Proving Temple's hypothesis for ¹A′, ³A′ and ³A″ in BeLiH⁶⁺ (isosceles triangle with apex angle 90°, R = 1 bohr)

Two electrons move in the continuum around fixed nuclei: Be and H are each a distance R from Li, at an angle of 90°, where R = 1. In atomic units Ĥ = h₁ + h₂ + 1/r₁₂, with h = −∇²/2 − 4/r_Be − 3/r_Li − 1/r_H. Energies omit the nuclear repulsion, 3/1 + 12/1 + 4/1.4142 ≈ 17.828. The point group is Cs, with Be at (0.52, 0, 0), Li at (−0.45, −0.24, 0) and H at (−0.70, 0.73, 0). In each of the sectors ¹A′ (totally symmetric), ³A′ and ³A″ (transforming like z), the levels are E₀ ≤ E₁ ≤ …, with each multiplet counted once. How much repulsion must a bound on E₁ keep for Temple's inequality to bound E₀?

Bounds are rounded outwards (lower ones and ρ down, upper ones up). Gaps and widths come from the printed numbers, and the gaps are rounded up.

For a normalized ψ of K symmetrized correlated Gaussians, λ = ⟨Ĥ⟩ is an upper bound and r = (Ĥ − λ)ψ is the residual. If λ < ρ ≤ E₁, then (Ĥ − E₀)(Ĥ − ρ) ≥ 0, which gives Temple's E₀ ≥ λ − ‖r‖²/(ρ − λ). Even with half its kinetic energy, h is certified to stay above −22. So with T the electrons' kinetic energy and any s > 0, Ĥ + c ≥ (T + s)/2 for c = 44 + s/2. Dividing the product by Ĥ + c discounts the residual's short wavelengths, and gives the weighted bound E₀ ≥ λ − μ(ρ + c)/(ρ − λ) for a certified μ ≥ 2⟨r|(T + s)⁻¹|r⟩. Both norms are rounded up far enough to cover the rounding of λ.

The states of h below −2.58 are counted by the eigenvalues above 1 of its Birman–Schwinger kernel. Expanding that in 1518 Sturmians, with a bound on the rest, shows that eigenvalue number 14 is at most 0.95, so there are only 13: 9×a′ + 4×a″. Gaussian orbitals |i⟩ approximate those, and 5×a′ + 2×a″ more, marked °, allow for correlation. Bounds on their residuals prove h ≥ Σ eᵢ|i⟩⟨i| − 2.58(1 − P), where P projects on all 20. These are the main ones used below, with their radius about the centre of charge, their mean inverse distance from each kind of centre (which shows where they sit) and their e:

orbital | √⟨r²⟩ | ⟨1/r_Be⟩ | ⟨1/r_Li⟩ | ⟨1/r_H⟩ | e
1a′ | 0.624 | 3.71 | 1.23 | 0.76 | −11.913
2a′ | 0.719 | 1.47 | 2.96 | 1.00 | −9.027
3a′ | 1.03 | 1.05 | 1.11 | 1.30 | −5.619
1a″ | 1.05 | 1.14 | 1.04 | 0.76 | −5.280
4a′ | 1.4 | 1.03 | 0.83 | 0.68 | −4.440
5a′ | 1.2 | 1.15 | 1.19 | 0.79 | −4.086
6a′ | 1.4 | 0.98 | 0.84 | 1.05 | −3.908
7a′ | 1.7 | 0.79 | 0.89 | 0.59 | −3.483
2a″ | 1.5 | 0.86 | 0.85 | 0.70 | −3.479
3a″ | 1.7 | 0.69 | 0.70 | 0.68 | −3.091
9a′ | 2.1 | 0.60 | 0.61 | 0.62 | −2.797
4a″ | 2.2 | 0.61 | 0.58 | 0.48 | −2.700
11a′° | 1.2 | 2.33 | 1.99 | 0.74 | −1.781
5a″° | 1.3 | 1.38 | 1.29 | 0.73 | −1.309
13a′° | 1.4 | 1.94 | 1.54 | 0.73 | −1.133
14a′° | 1.6 | 1.33 | 1.33 | 0.84 | −0.790
6a″° | 1.6 | 1.35 | 1.11 | 0.68 | −0.715

Without repulsion a configuration has its bare energy, the sum of its e. A state with an electron outside P is only known to lie above −11.913 − 2.58 = −14.493, a ceiling on every bound from these orbitals. Bazley's projection restores part of the repulsion: by Cauchy–Schwarz, 1/r₁₂ is at least the operator that is (Q r₁₂ Q)⁻¹ on a set Q of configurations and 0 elsewhere, so that replacement lowers every level. A bound is set either by an eigenvalue of the matrix inside Q or by something left outside. Q starts from the lowest two configurations. Each later step adds the lowest one outside if that holds the bound down, and otherwise the one that gains most at that step. The first few give a certificate: with their bare energies D on a diagonal and a rounded matrix M ≥ Q r₁₂ Q, completing squares in D + M⁻¹ − x leaves as many negative ones as there are eigenvalues below x. That is done with the exact M⁻¹ and shown rounded, without terms under 0.0005, and rounding M and x can leave it a little below the table's row for the same configurations. The conclusions use each table's last row, and not these short certificates. Each table also shows how far below λ the two bounds on E₀ fall with that ρ, rounded up.

¹A′ has 14·15/2 (a′⊗a′) + 6·7/2 (a″⊗a″) = 126 configurations. With K = 256 (55 s), λ = −21.755676, ‖r‖² = 1.19, s = 10, c = 49 and μ = 1.10×10⁻⁵.

added to Q | its bare energy | ρ set by | ρ | ρ − λ | Temple gap | weighted gap
nothing |  | 1a′ 2a′ | −20.940 | 0.815676 | 1.46 | 0.000379
(1a′)² | −11.913 − 11.913 = −23.826 | 1a′ 2a′ | −20.940 | 0.815676 | 1.46 | 0.000379
1a′ 2a′ | −11.913 − 9.027 = −20.940 | Q's matrix | −19.701 | 2.054676 | 0.580 | 0.000157
1a′ 5a′ | −11.913 − 4.086 = −15.999 | Q's matrix | −19.667 | 2.088676 | 0.570 | 0.000155
1a′ 11a′° | −11.913 − 1.781 = −13.694 | Q's matrix | −19.637 | 2.118676 | 0.562 | 0.000153
1a′ 13a′° | −11.913 − 1.133 = −13.046 | Q's matrix | −19.620 | 2.135676 | 0.558 | 0.000152
1a′ 7a′ | −11.913 − 3.483 = −15.396 | Q's matrix | −19.601 | 2.154676 | 0.553 | 0.000151
all 126 |  | Q's matrix | −19.492 | 2.263676 | 0.526 | 0.000144

Dropping the repulsion already gives ρ > λ. For the first three, with x = −19.668:

rows of M | rows of M⁻¹, to four decimals | diagonal of D + M⁻¹ − x
0.609  −0.172  −0.009 | 1.7418  0.3500  0.0626 | −2.4162
−0.172  0.888  −0.179 | 0.3500  1.2299  0.1785 | −0.0421
−0.009  −0.179  1.251 | 0.0626  0.1785  0.8254 | 4.4944

The quadratic form is about 4.494(v₃ + 0.014v₁ + 0.040v₂)² − 2.417(v₁ − 0.144v₂)² + 0.0008v₂². Outside Q nothing is below (2a′)² at −18.054, so E₁ ≥ −19.668, against the table's −19.667.

³A′ has 14·13/2 (a′⊗a′) + 6·5/2 (a″⊗a″) = 106 configurations. With K = 256 (53 s), λ = −19.927101, ‖r‖² = 1.06, s = 10, c = 49 and μ = 1.21×10⁻⁵.

added to Q | its bare energy | ρ set by | ρ | ρ − λ | Temple gap | weighted gap
nothing |  | 1a′ 3a′ | −17.532 | 2.395101 | 0.443 | 0.000159
1a′ 2a′ | −11.913 − 9.027 = −20.940 | 1a′ 3a′ | −17.532 | 2.395101 | 0.443 | 0.000159
1a′ 3a′ | −11.913 − 5.619 = −17.532 | Q's matrix | −16.702 | 3.225101 | 0.329 | 0.000122
1a′ 9a′ | −11.913 − 2.797 = −14.710 | Q's matrix | −16.686 | 3.241101 | 0.328 | 0.000121
1a′ 14a′° | −11.913 − 0.790 = −12.703 | Q's matrix | −16.672 | 3.255101 | 0.326 | 0.000121
3a′ 4a′ | −5.619 − 4.440 = −10.059 | Q's matrix | −16.664 | 3.263101 | 0.325 | 0.000120
1a′ 6a′ | −11.913 − 3.908 = −15.821 | Q's matrix | −16.657 | 3.270101 | 0.325 | 0.000120
all 106 |  | Q's matrix | −16.622 | 3.305101 | 0.321 | 0.000119

Dropping the repulsion already gives ρ > λ. For the first three, with x = −16.687:

rows of M | rows of M⁻¹, to four decimals | diagonal of D + M⁻¹ − x
1.095  −0.022  −0.008 | 0.9136  0.0178  0.0055 | −3.3394
−0.022  1.206  −0.248 | 0.0178  0.8500  0.0997 | 0.0050
−0.008  −0.248  2.116 | 0.0055  0.0997  0.4843 | 2.4613

The quadratic form is about −3.339(v₁ − 0.005v₂ − 0.002v₃)² + 2.461(v₃ + 0.041v₂)² + 0.0011v₂². Outside Q nothing is below 1a′ 4a′ at −16.353, so E₁ ≥ −16.687, against the table's −16.686.

³A″ has 14·6 (a′⊗a″) = 84 configurations. With K = 256 (87 s), λ = −16.20593, ‖r‖² = 0.980, s = 10, c = 49 and μ = 4.69×10⁻⁵.

added to Q | its bare energy | ρ set by | ρ | ρ − λ | Temple gap | weighted gap
nothing |  | 1a′ 2a″ | −15.392 | 0.81393 | 1.21 | 0.00194
1a′ 1a″ | −11.913 − 5.280 = −17.193 | 1a′ 2a″ | −15.392 | 0.81393 | 1.21 | 0.00194
1a′ 2a″ | −11.913 − 3.479 = −15.392 | 1a′ 3a″ | −15.004 | 1.20193 | 0.816 | 0.00133
1a′ 3a″ | −11.913 − 3.091 = −15.004 | Q's matrix | −14.712 | 1.49393 | 0.656 | 0.00108
1a′ 5a″° | −11.913 − 1.309 = −13.222 | Q's matrix | −14.670 | 1.53593 | 0.639 | 0.00105
1a′ 6a″° | −11.913 − 0.715 = −12.628 | Q's matrix | −14.668 | 1.53793 | 0.638 | 0.00105
4a′ 2a″ | −4.440 − 3.479 = −7.919 | Q's matrix | −14.667 | 1.53893 | 0.637 | 0.00105
all 84 |  | Q's matrix | −14.657 | 1.54893 | 0.633 | 0.00104

Dropping the repulsion already gives ρ > λ. For the first three, with x = −14.713:

rows of M | rows of M⁻¹, to four decimals | diagonal of D + M⁻¹ − x
1.148  −0.152  −0.031 | 0.8833  0.0891  0.0150 | −1.5967
−0.152  1.502  0.025 | 0.0891  0.6749  −0.0084 | −0.0041
−0.031  0.025  1.679 | 0.0150  −0.0084  0.5960 | 0.3050

The quadratic form is about −1.597(v₁ − 0.056v₂ − 0.009v₃)² + 0.305(v₃ − 0.025v₂)² + 0.0007v₂². Outside Q nothing is below 1a′ 4a″ at −14.613, so E₁ ≥ −14.713, against the table's −14.712.

Below, E₀ is enclosed by λ and the smallest gap. Separate Ritz calculations bound E₁ from above. The width of E₀'s enclosure is given relative to the ionization energy (the ion's ground energy, from a separate trial function, less this level's upper bound: −11.909 + 21.755 = 9.846 for ¹A′, −11.909 + 19.927 = 8.018 for ³A′, −11.909 + 16.205 = 4.296 for ³A″).

sector | leading configurations of E₀ → E₁ (uncertified) | E₀ | width | E₁ | E₁ − E₀
¹A′ | (1a′)² (94%) → 1a′ 2a′ (93%) | [−21.755820, −21.755676] | 0.0015% | [−19.492, −19.346] | [2.263, 2.410]
³A′ | 1a′ 2a′ (over 99%) → 1a′ 3a′ (98%) | [−19.927220, −19.927101] | 0.0015% | [−16.622, −16.595] | [3.305, 3.333]
³A″ | 1a′ 1a″ (98%) → 1a′ 2a″ (98%) | [−16.20697, −16.20593] | 0.024% | [−14.657, −14.597] | [1.548, 1.610]

The second Ritz value of ψ's Gaussians, −16.435 in ³A′, is above E₁ and would be a false ρ. The lowest triplet is ³A′, as the same methods give ³A″ ≥ −16.20697.